Lower bounds from smaller clusters, for an exciton on a neutral donor with hole mass 1 and electron mass 1.5 in a plane

Four point charges move in a continuous plane, with H = Σ pᵢ²/2mᵢ + Σᵢ<ⱼ qᵢqⱼ/rᵢⱼ and ħ = 1. Particles 1 to 4 have charges +1, −1, −1, +1 and masses ∞, 1.5, 1.5, 1. E is the bottom of the spectrum, with identical particles symmetric in space. Labels such as 12 name groups of particles. Bound E by splitting H.

Bounds are rounded outwards (lower ones down, upper ones up), with each ν in the sums over pairs rounded down. Gaps, and percentages of them, come from the printed numbers.

If H is split into pieces, E is at least the sum of their ground energies. An attraction −g/r with kinetic energy νk²/2, where the momentum k is conjugate to the separation, has the ground energy −2g²/ν. An isolated pair has ν = 1/mᵢ + 1/mⱼ:
attracting pairs | g | ν | energy alone
12, 13 | 1 | 2/3 | −3
24, 34 | 1 | 5/3 | −1.2

Drop the repulsions (14, 23) and divide each particle's kinetic energy equally among its attractions. Rounded down, the pairs get ν₁₂ = ν₁₃ = 1/3; ν₂₄ = ν₃₄ = 5/6, so E ≥ −2[2 × 1/(1/3) + 2 × 1/(5/6)] = −16.800. Better, particle 2 gives 0.87 to 12 and 0.13 to 24; 3 gives 0.87 to 13 and 0.13 to 34; 4 gives 0.5 to 24 and 0.5 to 34. Then ν₁₂ = ν₁₃ = 0.58; ν₂₄ = ν₃₄ = 0.5866, and E ≥ −2[2 × 1/0.58 + 2 × 1/0.5866] ≥ −13.716.

Any combination Σcₙpₙ with cⱼ − cᵢ = 1 (and c₁ = 0) is conjugate to the separation of i and j. A semidefinite program picks
k₁₂ = p₂ + 0.037p₃ + 0.237p₄, ν₁₂ = 0.579
k₁₃ = 0.037p₂ + p₃ + 0.237p₄, ν₁₃ = 0.579
k₂₄ = −0.293p₂ + 0.077p₃ + 0.707p₄, ν₂₄ = 0.934
k₃₄ = 0.077p₂ − 0.293p₃ + 0.707p₄, ν₃₄ = 0.934
To three decimals, Σνk² is 0.666p₂² + 0.666p₃² + 0.999p₄² + 0.001p₂·p₃ − 0.001p₂·p₄ − 0.001p₃·p₄, and twice the kinetic energy is 0.667p₂² + 0.667p₃² + p₄². Unrounded, the latter minus the former is positive semidefinite. So E ≥ −2[2 × 1/0.579 + 2 × 1/0.934] ≥ −11.192.

A triple can also keep part of a repulsion. Each takes a positive part of the kinetic form, which fixes its three ν (rounded here, with their shares of the isolated values; the rest of each is spent in triples that lack that pair). Its energy is at least inf (hφ)/φ for its Hamiltonian h and any φ > 0 (Barta). Here log φ is a polynomial of 255 terms in compactified distances, and Bernstein expansions verify the infimum. With optimized shares:
123: potential −0.68/r₁₂ − 0.68/r₁₃ + 0.83/r₂₃, with ν₁₂ = 0.3974 (60%), ν₁₃ = 0.3974 (60%), ν₂₃ = 0.6277 (47%). Its pair 12 alone would have −2.327, and the triple is above −2.3663.
124 (and likewise 134): potential −0.32/r₁₂ − 0.77/r₂₄ + 0.5/r₁₄, with ν₁₂ = 0.2552 (38%), ν₂₄ = 0.9365 (56%), ν₁₄ = 0.2789 (28%). Its pair 24 alone would have −1.266, and the triple is above −1.2889.
234: potential −0.23/r₂₄ − 0.23/r₃₄ + 0.17/r₂₃, with ν₂₄ = 0.3630 (22%), ν₃₄ = 0.3630 (22%), ν₂₃ = 0.0169 (1.3%). Its pair 24 alone would have −0.2915, and the triple is above −0.4496.
So E ≥ −2.3663 − 2 × 1.2889 − 0.4496 ≥ −5.394.

From above, 200 correlated Gaussians give E ≤ −4.666, in ball arithmetic. Relative to that energy:
pieces | E ≥ | gap | seconds
pairs, equal shares | −16.800 | 260% | –
pairs, tuned shares | −13.716 | 194% | –
pairs, mixed momenta | −11.192 | 140% | 0.02
triples | −5.394 | 16% | 120
Thus −5.394 ≤ E ≤ −4.666, from the row for triples. Triples close 89% of the gap that pairs leave.

The rest is uncertified. The triples' own trial energies add up to −5.310, so up to about 12% of their gap comes from bounding them, and the rest from the splitting. With the repulsions dropped, the best triples would give about −10.7. In the Gaussian state the repulsion is 1.67 (14) and 1.99 (23), or 56% of the pairs' gap of 6.526. Each triple's mean in that state exceeds its bound. The last column is the loss, relative to |E|, of the best splitting without that triple and its copies.
triple | mean | excess, over all copies | loss without it
123 | −2.1719 | 0.1944 | 28%
124 (×2) | −1.0979 | 0.3820 | 48%
234 | −0.2988 | 0.1508 | 5.7%

The relaxations' optimal ⟨1/r⟩, beside the Gaussian state's:
pairs | coupling | pairs' optimum | triples' optimum | Gaussians
12, 13 | −1 | 6.91 | 4.3 | 4.41
14 | +1 | dropped | 1.4 | 1.67
23 | +1 | dropped | 1.4 | 1.99
24, 34 | −1 | 4.28 | 2.5 | 2.09